Contact forces on a line: energy bounds for AAB, ABB and AABB with masses 3 : 1

Particles on a continuous line, at zero total momentum, have H = Σpᵢ²/2mᵢ − Σgᵢⱼ δ(xᵢ − xⱼ), with ħ = 1, masses m_A = 3 and m_B = 1, and couplings g_AA = 0, g_AB = 4 and g_BB = −1. Like particles are bosons. Bound the bottom E of the spectrum of AAB, ABB and AABB, and test its stability.

Bounds given as decimals are rounded outwards (lower ones down, upper ones up), and decimal values of ε down. Percentages come from the printed numbers.

Pairs. If the kinetic energy is shared out as Σaᵢⱼpᵢⱼ², with pᵢⱼ conjugate to xᵢ − xⱼ, each attractive pair contributes at least −g²/4a. With μ the reduced mass, the naive a = 1/[2μ(N − 1)], for N particles, drops the pairs' overall motion, and Hall and Post's a = (mᵢ + mⱼ)/(2μΣm) does not. Their optimized version also mixes spectators' momenta into each pᵢⱼ (particles are numbered alphabetically). Percentages are gaps to the best upper bound, relative to its size.
For AAB, the attractive pairs AB get a = 1/3 and E ≥ 2 × (−12) = −24 (79%), or a = 8/21 and E ≥ 2 × (−21/2) = −21 (56%). With p₁₃ = (p₁ − p₃)/2 − (3/62)p₂, the shares can be a = 0.55366, rounded down, and E ≥ −14.45 (7.6%).
For ABB, the attractive pairs AB get a = 1/3 and E ≥ 2 × (−12) = −24 (126%), or a = 8/15 and E ≥ 2 × (−15/2) = −15 (42%). With p₁₂ = (p₁ − p₂)/2 + (22/59)p₃, the shares can be a = 0.6559, rounded down, and E ≥ −12.20 (15%).
For AABB, the attractive pairs AB get a = 2/9 and E ≥ 4 × (−18) = −72 (156%), or a = 1/3 and E ≥ 4 × (−12) = −48 (71%). With p₁₃ = (p₁ − p₃)/2 + (7/88)p₂ + (41/176)p₄, the shares can be a = 0.4650, rounded down, and E ≥ −34.41 (22%).

Orderings. Cut space into the orderings of the particles, and split each contact's g into shares y and y′ for the two orderings that meet there. In one ordering, give the particles numbers u that step up by y from left to right. Completing the squares |∂ᵢΨ + 2mᵢuᵢΨ|², with Σmu shifted to 0, absorbs those shares and leaves the energy ε = −2[Σmu² − (Σmu)²/Σm], so E ≥ min ε. One choice is y = g/2. Another is Barta's, 2mᵢuᵢ = −∂ᵢ ln ψ for ψ = exp(−Σκᵢⱼ|xᵢ − xⱼ|) with κ = μg, and then ε is ψ's local energy. Mirror images are counted together.
For AAB, κ = 0 (AA) and 3 (AB).
ordering | ε for y = g/2 | 2mu from ψ | its ε
AAB | −48/7 | −3, −3, 6 | −21
ABA | −48 | −3, 0, 3 | −3
Halving is limited by ABA, where u = (0, 2, 4) and E ≥ −2[52 − 14²/7] = −48 (257%). Barta's choice is limited by AAB, and gives E ≥ −21 (56%).
For ABB, κ = 3 (AB) and −1/2 (BB).
ordering | ε for y = g/2 | 2mu from ψ | its ε
ABB | −38/5 | −6, 7/2, 5/2 | −61/4
BAB | −16 | −5/2, 0, 5/2 | −25/4
Halving is limited by BAB, where u = (0, 2, 4) and E ≥ −2[28 − 10²/5] = −16 (51%). Barta's choice is limited by ABB, and gives E ≥ −61/4 (44%).
For AABB, κ = 0 (AA), 3 (AB) and −1/2 (BB).
ordering | ε for y = g/2 | 2mu from ψ | its ε
AABB | −151/16 | −6, −6, 13/2, 11/2 | −193/4
ABAB | −76 | −6, 1/2, 0, 11/2 | −85/4
ABBA | −37 | −6, 1/2, −1/2, 6 | −49/4
BAAB | −16 | −11/2, 0, 0, 11/2 | −121/4
Halving is limited by ABAB, where u = (0, 2, 4, 6) and E ≥ −2[88 − 20²/8] = −76 (170%). Barta's choice is limited by AABB, and gives E ≥ −193/4 (72%).

Best shares. Maximizing min ε, with y + y′ ≥ g at each contact, is a convex problem, whose solution is rounded here. The last column compares its multipliers with the orderings' probabilities in the best one-term trial state, each rounded so that they add up to 1. For AAB:
ordering | y | ε | probability
AAB | 0, 2.9 | −14.42 | 0.726 / 0.614
ABA | 1.1, 1.1 | −14.52 | 0.274 / 0.386
So E ≥ −14.52, and with six decimals in y, E ≥ −14.45 (7.6%, 0.05 s).
For ABB:
ordering | y | ε | probability
ABB | 2.35, −0.5 | −10.84 | 0.566 / 0.500
BAB | 1.65, 1.65 | −10.89 | 0.434 / 0.500
So E ≥ −10.89, and with six decimals in y, E ≥ −10.86 (2.5%, <0.01 s).
For AABB:
ordering | y | ε | probability
AABB | 0, 3.34, −0.5 | −28.90 | 0.311 / 0.234
ABAB | 1.31, 0.66, 2.2 | −29.07 | 0.330 / 0.374
ABBA | 1.8, −0.5, 1.8 | −29.08 | 0.098 / 0.138
BAAB | 2.69, 0, 2.69 | −28.95 | 0.261 / 0.254
So E ≥ −29.08, and with six decimals in y, E ≥ −28.99 (3.1%, 0.02 s).

Upper bounds. The state exp(−Σ c × gap between neighbours) is continuous if each rate c depends only on the two groups that the gap separates, and an ordering then has weight Π1/c, as does its mirror image.
For AAB, ψ has c = 3 (A|AB) and 6 (B|AA), and the weighted mean of its ε gives E ≤ −12. Rates (4.3, 5.4) give −13.18, and a sum of six such terms gives −13.43 (0.3 s).
For ABB, ψ has c = 6 (A|BB) and 5/2 (B|AB), and the weighted mean of its ε gives E ≤ −455/44. Rates (5.6, 2.8) give −10.54, and a sum of six such terms gives −10.60 (0.3 s).
For AABB, ψ has c = 6 (A|ABB), 11/2 (B|AAB), 12 (AA|BB) and 11/2 (AB|AB), and the weighted mean of its ε gives E ≤ −26.59. Rates (7.2, 5.3, 11, 6.9) give −27.74, and a sum of six such terms gives −28.11 (2.3 s).

Result. The same method bounds the fragments, whose energies are the break-up thresholds. For AAB, −14.45 ≤ E ≤ −13.43. The thresholds obey E(AB) ≥ −6 and E(AA) ≥ 0, so AAB is stable by at least 7.4. For ABB, −10.86 ≤ E ≤ −10.60. The thresholds obey E(AB) ≥ −6 and E(BB) ≥ 0, so ABB is stable by at least 4.6. For AABB, −28.99 ≤ E ≤ −28.11. The thresholds obey E(AAB) ≥ −14.45, E(AB) + E(AB) ≥ −12.00, E(ABB) ≥ −10.86 and E(BB) + E(AA) ≥ 0, so AABB is stable by at least 13.